Three-photon Rabi model with a Kerr term: which of two sectors lies lower

A doublet (σz = ±1, σ₊ = σ₋† = |↑⟩⟨↓|) couples to an untruncated oscillator a. In units of a's quantum,
H = a†a + 0.25σz + 0.5a†²a² + 0.15(a³ + a†³)(σ₊ + σ₋).
E₁ is the lowest energy among the states that H connects to |0,↑⟩ (no quanta), and E₂ the same for |1,↓⟩. Enclose E₂ − E₁.

Bounds are rounded outwards (lower ones down, upper ones up), and pivots are rounded down. Gaps come from the printed numbers.

First sector. a³σ₋ annihilates |0,↑⟩, and a†³σ₋ and a†³σ₊ alternately generate |0,↑⟩, |3,↓⟩, |6,↑⟩, |9,↓⟩, |12,↑⟩, …. In this chain d(n) = ⟨n|H|n⟩ and β(n) = ⟨n−1|H|n⟩², counting sites from 0.
|6j,↑⟩: d(2j) = 6j + 0.25 + 0.5(6j)(6j−1) = 18j² + 3j + 0.25, β(2j) = 0.0225(6j)(6j−1)(6j−2).
|6j+3,↓⟩: d(2j+1) = (6j+3) − 0.25 + 0.5(6j+3)(6j+2) = 18j² + 21j + 5.75, β(2j+1) = 0.0225(6j+3)(6j+2)(6j+1).
Thus d = 0.25, 5.75, 21.25, 44.75, 78.25, 119.75, 171.25, 230.75, … and β = 0, 0.135, 2.7, 11.34, 29.7, 61.425, 110.16, 179.55, ….

Second sector. a³σ₊ annihilates |1,↓⟩, and a†³σ₊ and a†³σ₋ alternately generate |1,↓⟩, |4,↑⟩, |7,↓⟩, |10,↑⟩, |13,↓⟩, ….
|6j+1,↓⟩: d(2j) = (6j+1) − 0.25 + 0.5(6j+1)(6j) = 18j² + 9j + 0.75, β(2j) = 0.0225(6j+1)(6j)(6j−1).
|6j+4,↑⟩: d(2j+1) = (6j+4) + 0.25 + 0.5(6j+4)(6j+3) = 18j² + 27j + 10.25, β(2j+1) = 0.0225(6j+4)(6j+3)(6j+2).
Thus d = 0.75, 10.25, 27.75, 55.25, 90.75, 136.25, 189.75, 253.25, … and β = 0, 0.54, 4.725, 16.2, 38.61, 75.6, 130.815, 207.9, ….

In the first sector, ψ = (50, −3) has Σψ² = 2509 and Σdψ² = 625 + 51.75 = 676.75, and the links subtract 2(150√0.135) ≥ 110.2, so ⟨H⟩ ≤ (676.75 − 110.2)/2509 ≤ 0.226. For any weight q > 0, a link can lower the energy by at most qψ(n)² + (β/q)ψ(n−1)², by a completed square. So H ≥ diag R, with R(n) = d(n) − q(n) − β(n+1)/q(n+1) and q(0) = 0. In the second sector, q(2j) = 0.5(6j+1)(6j) and q(2j+1) = 0.5(6j+4)(6j+3) give
R(2j) = 18j² + 9j + 0.75 − 0.5(6j+1)(6j) − 0.045(6j+2) = 5.73j + 0.66,
R(2j+1) = 18j² + 27j + 10.25 − 0.5(6j+4)(6j+3) − 0.045(6j+5) = 5.73j + 4.025.
Beyond site 3, R(n) ≥ R(4) = 12.12 ≥ x = 0.691, so there the pivots of H − x, eliminated inwards by p(n) = d(n) − x − β(n+1)/p(n+1), are at least q(n). From q(4) = 78, rounding down:
p(3): 54.559 − 38.61/78 → 54.064
p(2): 27.059 − 16.2/54.064 → 26.759
p(1): 9.559 − 4.725/26.759 → 9.382
p(0): 0.059 − 0.54/9.382 → 0.001
All are positive, so E₂ ≥ 0.691 > 0.226 ≥ E₁.

Conversely, for E₂, ψ = (50, −4) has Σψ² = 2516 and Σdψ² = 1875 + 164 = 2039, and the links subtract 2(200√0.54) ≥ 293.9, so ⟨H⟩ ≤ (2039 − 293.9)/2516 ≤ 0.694. For E₁, q(2j) = 0.5(6j)(6j−1) and q(2j+1) = 0.5(6j+3)(6j+2) give
R(2j) = 18j² + 3j + 0.25 − 0.5(6j)(6j−1) − 0.045(6j+1) = 5.73j + 0.205,
R(2j+1) = 18j² + 21j + 5.75 − 0.5(6j+3)(6j+2) − 0.045(6j+4) = 5.73j + 2.57.
Beyond site 3, R(n) ≥ R(4) = 11.665 ≥ x = 0.223, and from q(4) = 66:
p(3): 44.527 − 29.7/66 → 44.077
p(2): 21.027 − 11.34/44.077 → 20.769
p(1): 5.527 − 2.7/20.769 → 5.396
p(0): 0.027 − 0.135/5.396 → 0.001
Hence 0.465 ≤ E₂ − E₁ ≤ 0.694 − 0.223 = 0.471.

With more digits, and the two gaps' sum relative to the splitting of about 0.467:
last site kept | E₁ | E₂ | both gaps/splitting | decided | time
1 | [0.22474, 0.22557] | [0.6921, 0.6935] | 0.0048 | yes | 10 ms
2 | [0.2249752, 0.2249843] | [0.692434, 0.692449] | 5.2e-5 | yes | 9 ms
3 | [0.224976894, 0.224976970] | [0.69243671, 0.69243683] | 4.2e-7 | yes | 10 ms
So 0.46745974 ≤ E₂ − E₁ ≤ 0.46745994 from the last row, against 0.5 without the coupling. The last row's upper states have ⟨a†a⟩ ≈ 0.0140 and ⟨σz⟩ ≈ 0.991, against ⟨a†a⟩ ≈ 1.02 and ⟨σz⟩ ≈ −0.988 (uncertified).

With the couplings scaled by λ:
λ | E₂ − E₁
0.25 | [0.497, 0.498]
0.5 | [0.491, 0.492]
0.75 | [0.481, 0.482]
1 | [0.467, 0.468]
1.25 | [0.448, 0.449]
1.5 | [0.426, 0.427]
2 | [0.366, 0.367]